Consistent marginals for the spin-1 Heisenberg comb with single-ion anisotropy

Each cell n ∈ ℤ has spins aₙ and bₙ of length 1 (ħ = 1), and

H = Σₙ [aₙ·aₙ₊₁ + 2 aₙ·bₙ − 0.5 [(aᶻₙ)² + (bᶻₙ)²]].

Bound the ground-state energy per cell, e, by requiring a cluster's density matrix to look translation invariant.

Gaps and percentages come from the printed, rounded numbers, unless stated otherwise.

On the consecutive sites b₁, a₂, b₂, a₃, b₃, a₄ (written b₁…a₄), sharing each term equally among its copies gives

K = (1/2) (a₂·a₃ + a₃·a₄) + a₂·b₂ + a₃·b₃ − (1/6) [(aᶻ₂)² + (aᶻ₃)² + (aᶻ₄)² + (bᶻ₁)² + (bᶻ₂)² + (bᶻ₃)²],

whose translates add up to H. The lowest sectors of K begin at −5.29603 for total Sᶻ = 0 (141 states), −5.143 for ±1 (126) and −5.29603 for ±2 (90). So e ≥ −5.297 (bounds are verified and rounded outwards). Averaged over translations, the true state has the same reduced density matrix (marginal) on b₁…a₃ and b₂…a₄, and minimizing ⟨K⟩ under that condition raises the bound to −5.108. To see what matters, each row below requires one more operator to have the same mean on all its copies in the cluster. Each was picked for its gain and simplicity, from up to 13 tried at that step.

operator | copies' means in the previous optimal density matrix | e ≥ | part of the full gain so far | lost if only this row is dropped (from unrounded values)
(aₙ·bₙ)² | 3.67, 3.12 | −5.235 | 33% | 0.2%
(aᶻₙ)² | 0.77, 0.74, 0.95 | −5.188 | 58% | 11%
(bᶻₙ)² | 1.00, 0.75, 0.76 | −5.148 | 79% | 10%
{bₙ·aₙ₊₁, aₙ₊₁·aₙ₊₂} (anticommutator) | −0.82, −1.59 | −5.125 | 91% | 0.2%
aᶻₙbᶻₙ | −0.752, −0.735 | −5.119 | 94% | 0.2%
bᶻₙaᶻₙ₊₁ | 0.442, 0.387, 0.453 | −5.114 | 97% | 4%
bˣₙaˣₙ₊₁ + bʸₙaʸₙ₊₁ | 0.287, 0.286, 0.307 | −5.112 | 98% | 1%

The multipliers of these conditions add terms that cancel between translates. Rounded, they give the certificate

K′ = 0.5 a₂·a₃ + 0.5 a₃·a₄ + a₂·b₂ + a₃·b₃ − 0.28 (aᶻ₂)² − 0.24 (aᶻ₃)² + 0.02 (aᶻ₄)² + 0.02 (bᶻ₁)² − 0.58 (bᶻ₂)² + 0.06 (bᶻ₃)² + 0.06 (a₂·b₂)² − 0.06 (a₃·b₃)² + 0.02 {b₁·a₂, a₂·a₃} − 0.02 {b₂·a₃, a₃·a₄} − 0.38 aᶻ₂bᶻ₂ + 0.38 aᶻ₃bᶻ₃ − 0.18 bᶻ₁aᶻ₂ − 0.14 bᶻ₂aᶻ₃ + 0.32 bᶻ₃aᶻ₄ − 0.2 (bˣ₁aˣ₂ + bʸ₁aʸ₂) − 0.02 (bˣ₂aˣ₃ + bʸ₂aʸ₃) + 0.22 (bˣ₃aˣ₄ + bʸ₃aʸ₄).

The lowest sectors of K′ begin at −5.1154 for total Sᶻ = 0, −5.113 for ±1 and −5.110 for ±2. So e ≥ −5.116. The last row's −5.112 uses the multipliers before rounding, and the full −5.108 uses all the conditions, in separate certificates.

Matrix-product states of bond dimension χ give e ≤ −4.825 (χ = 2), −5.040 (χ = 4), −5.055 (χ = 8) and −5.057 (χ = 16 to 32). The best product state found has −4.000, so the correlation energy is about 1.057. The table's three lower bounds impose no condition, equal means for the terms of H, and equal marginals. The gap from the third to −5.057 is given relative to the correlation energy.

best cluster tried of each length | states | no condition | terms of H | marginals | gap | time
a₁b₁a₂ | 27 | −5.420 | −5.356 | −5.356 | 28% | 0.3 s
a₁…b₂ | 81 | −5.353 | −5.353 | −5.353 | 28% | 0.07 s
a₁…a₃ | 243 | −5.257 | −5.140 | −5.135 | 7.4% | 0.2 s
b₁…a₄ | 729 | −5.297 | −5.140 | −5.108 | 4.8% | 1 s

Hence −5.108 ≤ e ≤ −5.057. The lower bound comes from the marginals on b₁…a₄, by a separate certificate that is not printed. On b₁…a₄, operators outside H close 39% of the gap left at −5.140.

uncertified mean (a selection) | optimum on 6 spins | trial state
aₙ·aₙ₊₁ | −0.797 | −0.703
aₙ·bₙ | −1.775 | −1.799
(aᶻₙ)² | 0.754 | 0.751
(bᶻₙ)² | 0.767 | 0.762
(aₙ·bₙ)² | 3.387 | 3.454
{bₙ·aₙ₊₁, aₙ₊₁·aₙ₊₂} | −1.160 | −0.779
aᶻₙbᶻₙ | −0.719 | −0.720
bᶻₙaᶻₙ₊₁ | 0.388 | 0.337

The optimum has entropy 2.12 bits on b₁…a₄ but 2.91 on b₁…a₃, a drop that no translation-invariant state can have.

With coefficient g on O = (aᶻₙ)² + (bᶻₙ)², equal marginals within b₁…a₄ and freshly optimized trial states with χ ≤ 16 give:

g | e ≥ | e ≤ | product state | gap | ⟨O⟩ at the optimum | in the trial state
−0.25 | −4.739 | −4.690 | −3.500 | 4.1% | 1.430 | 1.424
−0.5 | −5.108 | −5.057 | −4.000 | 4.8% | 1.521 | 1.512
−0.75 | −5.499 | −5.446 | −4.500 | 5.6% | 1.601 | 1.601
−1 | −5.907 | −5.859 | −5.000 | 5.6% | 1.667 | 1.693
−1.5 | −6.766 | −6.731 | −6.000 | 4.8% | 1.760 | 1.785